The curvature of the energy in N for the spin-1/2 XXZ model on a graph of five sites and six bonds

The bonds ⟨ij⟩ are 1–2, 1–3, 2–3, 2–4, 3–4, 4–5. H = Σ J [Δ SᵢᶻSⱼᶻ − SᵢˣSⱼˣ − SᵢʸSⱼʸ], in the sector whose total Sᶻ is N below its maximum. With E(N) the lowest eigenvalue, is G = E(N + 1) + E(N − 1) − 2E(N) positive?
  (a) N = 2; J = 4; Δ = 0
  (b) N = 2; J = 8 on 2–3, 16 on 2–4, 3–4 and 4 elsewhere; Δ = −2

Bounds are rounded outwards (lower ones down, upper ones up). Percentages come from the rounded numbers as printed.

(a) Take N = 1. No off-diagonal element is positive, so by Perron–Frobenius some ground state is nonnegative and has every symmetry. Up to the site permutation (2 3), the amplitudes (with their weights) are ψ₁ on ↓↑↑↑↑ (1), ψ₂ on ↑↓↑↑↑ (2), ψ₃ on ↑↑↑↓↑ (1), ψ₄ on ↑↑↑↑↓ (1). The weight w counts the configurations that share an amplitude. H is symmetric for the squared norm Σ wψ², and ⟨H⟩ = Σ wψ(Hψ)/Σ wψ². On the amplitudes, H acts as
  (Hψ)₁ = −4ψ₂
  (Hψ)₂ = −2ψ₁ − 2ψ₂ − 2ψ₃
  (Hψ)₃ = −4ψ₂ − 2ψ₄
  (Hψ)₄ = −2ψ₃
For any positive ψ, the lowest level is a weighted average of the entry-by-entry ratios Hψ/ψ, as the overlap of ψ with that nonnegative ground state shows. So the least ratio is a lower bound (Barta), while ⟨H⟩ is an upper bound. ψ = (28, 37, 33, 13) gives Hψ = (−148, −196, −174, −66), with ratios of about −5.29, −5.30, −5.27, −5.08. The least gives E(1) ≥ −196/37 ≥ −5.2973, and ⟨H⟩ = (−4144 − 14504 − 5742 − 858)/(784 + 2738 + 1089 + 169) = −6312/1195 ≤ −5.2820.

Take N = 2. The amplitudes (with their weights) are ψ₁ on ↓↓↑↑↑ (2), ψ₂ on ↓↑↑↓↑ (1), ψ₃ on ↓↑↑↑↓ (1), ψ₄ on ↑↓↓↑↑ (1), ψ₅ on ↑↓↑↓↑ (2), ψ₆ on ↑↓↑↑↓ (2), ψ₇ on ↑↑↑↓↓ (1). Now
  (Hψ)₁ = −2ψ₁ − 2ψ₂ − 2ψ₄
  (Hψ)₂ = −4ψ₁ − 2ψ₃ − 4ψ₅
  (Hψ)₃ = −2ψ₂ − 4ψ₆
  (Hψ)₄ = −4ψ₁ − 4ψ₅
  (Hψ)₅ = −2ψ₂ − 2ψ₄ − 2ψ₅ − 2ψ₆
  (Hψ)₆ = −2ψ₃ − 2ψ₅ − 2ψ₆ − 2ψ₇
  (Hψ)₇ = −4ψ₆
ψ = (23, 35, 22, 29, 32, 24, 13) gives Hψ = (−174, −264, −166, −220, −240, −182, −96), with ratios of about −7.57, −7.54, −7.55, −7.59, −7.5, −7.58, −7.38. The least gives E(2) ≥ −220/29 ≥ −7.5863, and ⟨H⟩ = (−8004 − 9240 − 3652 − 6380 − 15360 − 8736 − 1248)/(1058 + 1225 + 484 + 841 + 2048 + 1152 + 169) ≤ −7.5419.

Take N = 3. The amplitudes (with their weights) are ψ₁ on ↓↓↓↑↑ (1), ψ₂ on ↓↓↑↓↑ (2), ψ₃ on ↓↓↑↑↓ (2), ψ₄ on ↓↑↑↓↓ (1), ψ₅ on ↑↓↓↓↑ (1), ψ₆ on ↑↓↓↑↓ (1), ψ₇ on ↑↓↑↓↓ (2). Now
  (Hψ)₁ = −4ψ₂
  (Hψ)₂ = −2ψ₁ − 2ψ₂ − 2ψ₃ − 2ψ₅
  (Hψ)₃ = −2ψ₂ − 2ψ₃ − 2ψ₄ − 2ψ₆
  (Hψ)₄ = −4ψ₃ − 4ψ₇
  (Hψ)₅ = −4ψ₂ − 2ψ₆
  (Hψ)₆ = −4ψ₃ − 2ψ₅ − 4ψ₇
  (Hψ)₇ = −2ψ₄ − 2ψ₆ − 2ψ₇
ψ = (13, 24, 32, 29, 22, 35, 23) gives Hψ = (−96, −182, −240, −220, −166, −264, −174), with ratios of about −7.38, −7.58, −7.5, −7.59, −7.55, −7.54, −7.57. The least gives E(3) ≥ −220/29 ≥ −7.5863, and ⟨H⟩ = (−1248 − 8736 − 15360 − 6380 − 3652 − 9240 − 8004)/(169 + 1152 + 2048 + 841 + 484 + 1225 + 1058) ≤ −7.5419.

Hence G ≥ −7.5863 − 5.2973 − 2·(−7.5419) = 2.2002 and G ≤ −7.5419 − 5.282 − 2·(−7.5863) = 2.3487, a range of 6.6% of the uncertified numerical value 2.260. So G > 0, and at any chemical potential μ strictly between −2.2446 and −0.0444, E − μN is lower at N = 2 than at 1 or 3.

(b) Take N = 1. Up to the site permutation (2 3), the amplitudes (with their weights) are ψ₁ on ↓↑↑↑↑ (1), ψ₂ on ↑↓↑↑↑ (2), ψ₃ on ↑↑↑↓↑ (1), ψ₄ on ↑↑↑↑↓ (1). Now
  (Hψ)₁ = −18ψ₁ − 4ψ₂
  (Hψ)₂ = −2ψ₁ − 2ψ₂ − 8ψ₃
  (Hψ)₃ = −16ψ₂ + 10ψ₃ − 2ψ₄
  (Hψ)₄ = −2ψ₃ − 22ψ₄
ψ = (1, 1, 2, 24) gives Hψ = (−22, −20, −44, −532), with ratios of about −22, −20, −22, −22.17. The least gives E(1) ≥ −133/6 ≥ −22.1667, and ⟨H⟩ = (−22 − 40 − 88 − 12768)/(1 + 2 + 4 + 576) ≤ −22.1578.

Take N = 2. The amplitudes (with their weights) are ψ₁ on ↓↓↑↑↑ (2), ψ₂ on ↓↑↑↓↑ (1), ψ₃ on ↓↑↑↑↓ (1), ψ₄ on ↑↓↓↑↑ (1), ψ₅ on ↑↓↑↓↑ (2), ψ₆ on ↑↓↑↑↓ (2), ψ₇ on ↑↑↑↓↓ (1). Now
  (Hψ)₁ = −2ψ₁ − 8ψ₂ − 2ψ₄
  (Hψ)₂ = −16ψ₁ + 18ψ₂ − 2ψ₃ − 4ψ₅
  (Hψ)₃ = −2ψ₂ − 14ψ₃ − 4ψ₆
  (Hψ)₄ = −4ψ₁ + 14ψ₄ − 16ψ₅
  (Hψ)₅ = −2ψ₂ − 8ψ₄ + 2ψ₅ − 2ψ₆
  (Hψ)₆ = −2ψ₃ − 2ψ₅ + 2ψ₆ − 8ψ₇
  (Hψ)₇ = −16ψ₆ + 6ψ₇
ψ = (3, 4, 36, 3, 3, 8, 7) gives Hψ = (−44, −60, −544, −18, −42, −118, −86), with ratios of about −14.67, −15, −15.11, −6, −14, −14.75, −12.29. The least gives E(2) ≥ −136/9 ≥ −15.1112, and ⟨H⟩ = (−264 − 240 − 19584 − 54 − 252 − 1888 − 602)/(18 + 16 + 1296 + 9 + 18 + 128 + 49) ≤ −14.9178.

Take N = 3. The amplitudes (with their weights) are ψ₁ on ↓↓↓↑↑ (1), ψ₂ on ↓↓↑↓↑ (2), ψ₃ on ↓↓↑↑↓ (2), ψ₄ on ↓↑↑↓↓ (1), ψ₅ on ↑↓↓↓↑ (1), ψ₆ on ↑↓↓↑↓ (1), ψ₇ on ↑↓↑↓↓ (2). Now
  (Hψ)₁ = 6ψ₁ − 16ψ₂
  (Hψ)₂ = −8ψ₁ + 2ψ₂ − 2ψ₃ − 2ψ₅
  (Hψ)₃ = −2ψ₂ + 2ψ₃ − 8ψ₄ − 2ψ₆
  (Hψ)₄ = −16ψ₃ + 14ψ₄ − 4ψ₇
  (Hψ)₅ = −4ψ₂ − 14ψ₅ − 2ψ₆
  (Hψ)₆ = −4ψ₃ − 2ψ₅ + 18ψ₆ − 16ψ₇
  (Hψ)₇ = −2ψ₄ − 8ψ₆ − 2ψ₇
ψ = (7, 8, 3, 3, 36, 4, 3) gives Hψ = (−86, −118, −42, −18, −544, −60, −44), with ratios of about −12.29, −14.75, −14, −6, −15.11, −15, −14.67. The least gives E(3) ≥ −136/9 ≥ −15.1112, and ⟨H⟩ = (−602 − 1888 − 252 − 54 − 19584 − 240 − 264)/(49 + 128 + 18 + 9 + 1296 + 16 + 18) ≤ −14.9178.

Hence G ≥ −15.1112 − 22.1667 − 2·(−14.9178) = −7.4423 and G ≤ −14.9178 − 22.1578 − 2·(−15.1112) = −6.8532, a range of 8.2% of the numerical value −7.185. So G < 0, and N = 2 minimizes E − μN at no chemical potential μ.